Exactly solvable pieces for the spin-3/2 Heisenberg model on a five-coordinated tetragonal net, J = (1, 3/4, 1/3)

Spins 3/2 sit on an infinite five-coordinated tetragonal net. Its 3D cell has eight sites (A1 to A8), and A4(1,0,0) is A4 shifted by (1,0,0) cells. Each cell's 20 bonds form three symmetry classes:
class 1, J₁ = 1: A1–A2, A1–A4(1,0,0), A2–A3(−1,−1,−1), A3–A4(1,1,0), A5–A7, A5–A8(−1,0,0), A6–A7(0,0,−1), A6–A8 (making chains)
class 2, J₂ = 3/4: A1–A7, A1–A7(0,−1,0), A2–A6(0,−1,0), A2–A6(−1,−1,0), A3–A8, A3–A8(1,1,1), A4–A5, A4–A5(0,0,1) (making chains)
class 3, J₃ = 1/3: A1–A3, A2–A4, A5–A6, A7–A8(0,1,1) (making dimers)
H = Σ J Sᵢ·Sⱼ counts each bond once, with ħ = 1. Bound the ground-state energy per site, e.

Decimal bounds are rounded outwards (lower ones down, upper ones up). Gaps and percentages come from the printed numbers.

Let cₖ be the mean of ⟨S·S⟩ over class k. The classes have 1, 1 and 1/2 bonds per site, so e = c₁ + (3/4)c₂ + (1/6)c₃. An operator inequality on a small piece, averaged over its symmetry copies, constrains c₁, c₂ and c₃ in any state. Minimizing e under such constraints gives a lower bound. A piece's sites are numbered as listed, and a sum of spins shares its letter with its quantum number.

Single bonds allow −15/4 ≤ c₁, c₂, c₃ ≤ 9/4, so e ≥ −115/16, with the optimum c = (−15/4, −15/4, −15/4).

Stars.
(a) On the three-arm star {A1, A2, A3, A4(1,0,0)}, K = S₂+S₃+S₄ and T = S₁+K give S₁·K = (1/2)T(T+1) − (1/2)K(K+1) − 15/8, with minimum −33/4 at (K, T) = (9/2, 3) (next −27/4 at (7/2, 2), then −21/4 at (5/2, 1)). Its bonds 1–2, 1–4 (class 1) and 1–3 (class 3) give 2c₁ + c₃ ≥ −33/4, which the last optimum's −45/4 violates.
(b) On the four-arm star {A1, A2, A7, A4(1,0,0), A7(0,−1,0)}, K = S₂+S₃+S₄+S₅ and T = S₁+K give S₁·K = (1/2)T(T+1) − (1/2)K(K+1) − 15/8, with minimum −21/2 at (K, T) = (6, 9/2) (next −9 at (5, 7/2), then −15/2 at (4, 5/2)). Its bonds 1–2, 1–4 (class 1) and 1–3, 1–5 (class 2) give 2c₁ + 2c₂ ≥ −21/2, which the last optimum's −15 violates.
(c) The four-arm star {A1, A2, A3, A7, A4(1,0,0)} has the levels of (b). Its bonds 1–2, 1–5 (class 1), 1–4 (class 2) and 1–3 (class 3) give 2c₁ + c₂ + c₃ ≥ −21/2, which the last optimum's −15 violates.
By (a), (b) and (c), e = (1/12)(2c₁ + c₃) + (1/3)(2c₁ + 2c₂) + (1/12)(2c₁ + c₂ + c₃) ≥ −11/16 − 7/2 − 7/8 = −81/16, now at c = (−3, −9/4, −9/4).

Trial states give upper bounds.
Put A2, A4, A7 and A8 down and A1, A3, A5 and A6 up in every cell. Then 8 of 8, 8 of 8 and 0 of 4 bonds are antiparallel, so c = (−9/4, −9/4, 9/4) and e ≤ −57/16 = −3.5625.
On each antiparallel bond, with i up and j down, now apply exp(−2iθ SˣᵢSʸⱼ), and write s = sin θ, u = cos θ. These gates commute, and a partner of spin S shortens a site's mean spin by u^(2S). Summing 2S over a site's partners gives m = 12. With g = uᵐ⁻¹, a gated bond's ⟨S·S⟩ is multiplied by gᵢgⱼ + s(gᵢ + gⱼ), and any other's by u^(2S) for each partner that its ends don't share:
  c₁ = −(9/4)u²² − (9/2)su¹¹
  c₂ = −(9/4)u²² − (9/2)su¹¹
  c₃ = (9/4)u²⁴
At s = 0.09, c ≈ (−2.44473, −2.44473, 2.04078) and e ≤ −3.9381.

Each row keeps the pieces above it, except in the last column. Gaps run from the exact fractions above to the −3.9381 of the gated state, relative to its magnitude.
pieces added | inequalities kept for these pieces (the strongest for each left side) | e ≥ | gap | e ≥ from these and single bonds
single bonds | 6 | −7.1875 | 83% | −7.1875
stars | 13 | −5.0625 | 29% | −5.0625
Of the inequalities kept in all rows together, ten aren't printed above, as no bound in the table needs them.

So −5.0625 ≤ e ≤ −3.9381. The gated state leaves slack 5.4013 in (a), 0.7211 in (b) and 5.2066 in (c). Multiplied by 1/12, 1/3 and 1/12, that is 40%, 21% and 39% of the gap of 1.1244. With e ≤ −3.9381, the inequalities above force c₁ ≤ −0.500; c₂ ≤ −0.084.

Varying J₂ alone also uses:
  2c₁ ≥ −6, from equal weights on the two-arm star {A1, A2, A4(1,0,0)}
  2c₂ + c₃ ≥ −33/4, from equal weights on the three-arm star {A1, A3, A7, A7(0,−1,0)}
  c₁ + 2c₂ ≥ −33/4, from equal weights on the three-arm star {A1, A2, A7, A7(0,−1,0)}
  2c₁ + 2c₂ + c₃ ≥ −51/4, from equal weights on the five-arm star {A1, A2, A3, A7, A4(1,0,0), A7(0,−1,0)}
The bound is then a broken line:
J₂ | optimal c | e ≥
0 to 1 | (−3, −9/4, −9/4) | −27/8 − (9/4)J₂
1 to 2 | (−9/4, −3, −9/4) | −21/8 − 3J₂